Two-sided bounds for a Dirac particle in an inverse square root

In the continuum in three dimensions (ħ = c = 1, unit mass), the radial Dirac equations are G′ + κG/r = (1 + E − V)F and F′ − κF/r = (1 − E + V)G, with V = −0.5/√r. Bound the lowest level above −1 for κ = −1 (1s1/2), κ = −2 (2p3/2) and κ = 1 (2p1/2). Errors are relative to the binding energy 1 − E.

Bounds are rounded outwards (lower ones down, upper ones up). Errors come from the printed numbers.

Eliminating F shows that Q = ∫[(G′ + κG/r)²/(1 + E − V) + (1 − E + V)G²] dr vanishes on an eigenfunction. Its denominator is positive for E > −1, as V ≤ 0. Completing the square with any guess y(r) for −F/G gives Q ≥ ∫(1 + y²)(L − E)G² dr, where L = V + (1 − y² + y′ − 2κy/r)/(1 + y²). So E ≥ inf L. Since Q falls as E rises, any G with Q < 0 at a trial energy under 1 puts a level below it (Talman's minimax). Averages are taken in G². From a simple start, and with coefficients from convex optimization, each step adds the term that does best and can be rounded and proved in interval arithmetic, with near ties going to the shorter formula. A few of the others, picked by rank, are compared with it, using unrounded and uncertified optima. The tables give L at a few radii, the lower bound's error, and the time to round and prove it. Errors are measured from the middle of a validated node count's interval.

Take κ = −1 (1s1/2).
1. With y = 0.2, L = V + (0.96 + 0.4/r)/1.04 ≥ 0.76, tightest at r ≈ 2.4.
2. Adding r/(2 + r) removes 94% of the error. That gain would be 93% as large with e^(−0.5r) and 59% with e^(−r). With y = 0.078 + 0.189r/(2 + r), y′ + 2y/r = 0.156/r + 0.378(3 + r)/(2 + r)² and L ≥ 0.778, tightest at r ≈ 3.8.
3. Adding e^(−0.5r) removes 69% of the error. That gain would be 86% as large with r/(25 + r²) and 17% with r/(0.25 + r²). The constant drops out. With y = 0.2928r/(2 + r) + 0.0702e^(−0.5r), y′ + 2y/r = 0.5856(3 + r)/(2 + r)² + 0.0351(4/r − 1)e^(−0.5r) and L ≥ 0.77878, tightest at r ≈ 3.1 and 9.0.
4. Adding e^(−5r) removes 64% of the error. That gain would be 34% as large with r e^(−2r) and 2.3% with r/(5 + r). With y = 0.29247r/(2 + r) + 0.06852e^(−0.5r) − 0.033e^(−5r), y′ + 2y/r = 0.58494(3 + r)/(2 + r)² + 0.03426(4/r − 1)e^(−0.5r) + 0.033(5 − 2/r)e^(−5r) and L ≥ 0.779, tightest at r ≈ 0.87, 3.0 and 8.9.
A node count gives 0.779125 < E < 0.779126.
step | L(0.6) | L(1.7) | L(3.3) | L(5.6) | L(9) | error | time
1 | 0.919 | 0.766 | 0.764 | 0.780 | 0.799 | 8.7% | 10 ms
2 | 0.7799 | 0.7793 | 0.7782 | 0.7789 | 0.7827 | 0.51% | 0.1 s
3 | 0.77904 | 0.77931 | 0.77879 | 0.77895 | 0.77881 | 0.16% | 0.2 s
4 | 0.77959 | 0.77925 | 0.77902 | 0.77916 | 0.77901 | 0.057% | 0.3 s
G = r e^(−0.4r) has ⟨V⟩ = −3√5 √π/40 ≈ −0.2972495 and ⟨0.4²/(1.77997 − V)⟩ ≈ 0.0772149, whose sum is below −0.22003, so E ≤ 0.77997 (0.38%). G = r e^(−0.438√(r² + 1.44)) has ⟨V⟩ ≈ −0.2974501 and ⟨(0.438r/√(1.44 + r²))²/(1.7793 − V)⟩ ≈ 0.0767400, whose sum is below −0.2207, so E ≤ 0.7793 (0.079%). The Schrödinger equation gives about 0.78098, rest mass included, which these bounds exclude even without the node count.

Take κ = −2 (2p3/2).
1. With y = 0.16, L = V + (0.9744 + 0.64/r)/1.0256 ≥ 0.8499, tightest at r ≈ 6.2.
2. Adding 1/(5 + r) removes 97% of the error. That gain would be 95% as large with e^(−0.2r). With y = 0.217 − 0.7408/(5 + r), y′ + 4y/r = 0.868/r − 0.7408(20 + 3r)/(r(5 + r)²) and L ≥ 0.85557, tightest at r ≈ 3.1 and 8.1.
3. Adding r e^(−0.5r) removes 82% of the error. That gain would be 92% as large with e^(−0.2r). With y = 0.224 − 0.84374/(5 + r) + 0.00779r e^(−0.5r), y′ + 4y/r = 0.896/r − 0.84374(20 + 3r)/(r(5 + r)²) + 0.003895(10 − r)e^(−0.5r) and L ≥ 0.855707, tightest at r ≈ 5.7 and 11.
A node count gives 0.8557369 < E < 0.8557370.
step | L(2) | L(4.5) | L(7.2) | L(11) | L(20) | error | time
1 | 0.9085 | 0.8530 | 0.8504 | 0.8561 | 0.8695 | 4.0% | 20 ms
2 | 0.85659 | 0.85566 | 0.85559 | 0.85574 | 0.85771 | 0.12% | 90 ms
3 | 0.855717 | 0.855730 | 0.855717 | 0.855708 | 0.856352 | 0.021% | 0.3 s
G = r² e^(−0.32r) has ⟨V⟩ = −7√π/64 ≈ −0.1938621 and ⟨0.32²/(1.85612 − V)⟩ ≈ 0.0499795, whose sum is below −0.14388, so E ≤ 0.85612 (0.27%). G = r^2.31 e^(−0.366r) has ⟨V⟩ ≈ −0.19372104 and ⟨(0.31/r − 0.366)²/(1.855777 − V)⟩ ≈ 0.04949787, whose sum is below −0.144223, so E ≤ 0.855777 (0.028%).

Take κ = 1 (2p1/2).
1. With y = −0.2, L = V + (0.96 + 0.4/r)/1.04 ≥ 0.76, tightest at r ≈ 2.4.
2. Adding r/(1 + r) removes 97% of the error. That gain would be 99% as large with 1/(0.2 + r). With y = −1.82 + 2.037r/(1 + r), y′ − 2y/r = 3.64/r − 2.037(1 + 2r)/(1 + r)² and L ≥ 0.8503, tightest at r ≈ 3.5 and 10.
3. Adding r/(4 + r²) removes 69% of the error. That gain would be 94% as large with r/√(1 + r²). With y = −2.3 + 2.514r/(1 + r) + 0.425r/(4 + r²), y′ − 2y/r = 4.6/r − 2.514(1 + 2r)/(1 + r)² − 0.425(4 + 3r²)/(4 + r²)² and L ≥ 0.8521, tightest at r ≈ 7.9.
A node count gives 0.8528960 < E < 0.8528961.
step | L(2) | L(4.1) | L(6.8) | L(10) | L(20) | error | time
1 | 0.762 | 0.770 | 0.788 | 0.803 | 0.831 | 63% | 20 ms
2 | 0.8619 | 0.8506 | 0.8507 | 0.8503 | 0.8525 | 1.8% | 0.2 s
3 | 0.85224 | 0.85238 | 0.85213 | 0.85223 | 0.85517 | 0.54% | 0.5 s
G = r² e^(−0.34r) has ⟨V⟩ = −7√17 √π/256 ≈ −0.1998285 and ⟨(3/r − 0.34)²/(1.8531 − V)⟩ ≈ 0.0529267, whose sum is below −0.1469, so E ≤ 0.8531 (0.14%). G = r^2.18 e^(−0.364r) has ⟨V⟩ ≈ −0.19854924 and ⟨(3.18/r − 0.364)²/(1.852956 − V)⟩ ≈ 0.05150438, whose sum is below −0.147044, so E ≤ 0.852956 (0.041%).

Without the node counts, the best bounds above put E(−2) − E(−1) between 0.07640 and 0.07678, and E(1) − E(−2) between −0.00368 and −0.00275, which fixes the sign of this spin–orbit splitting.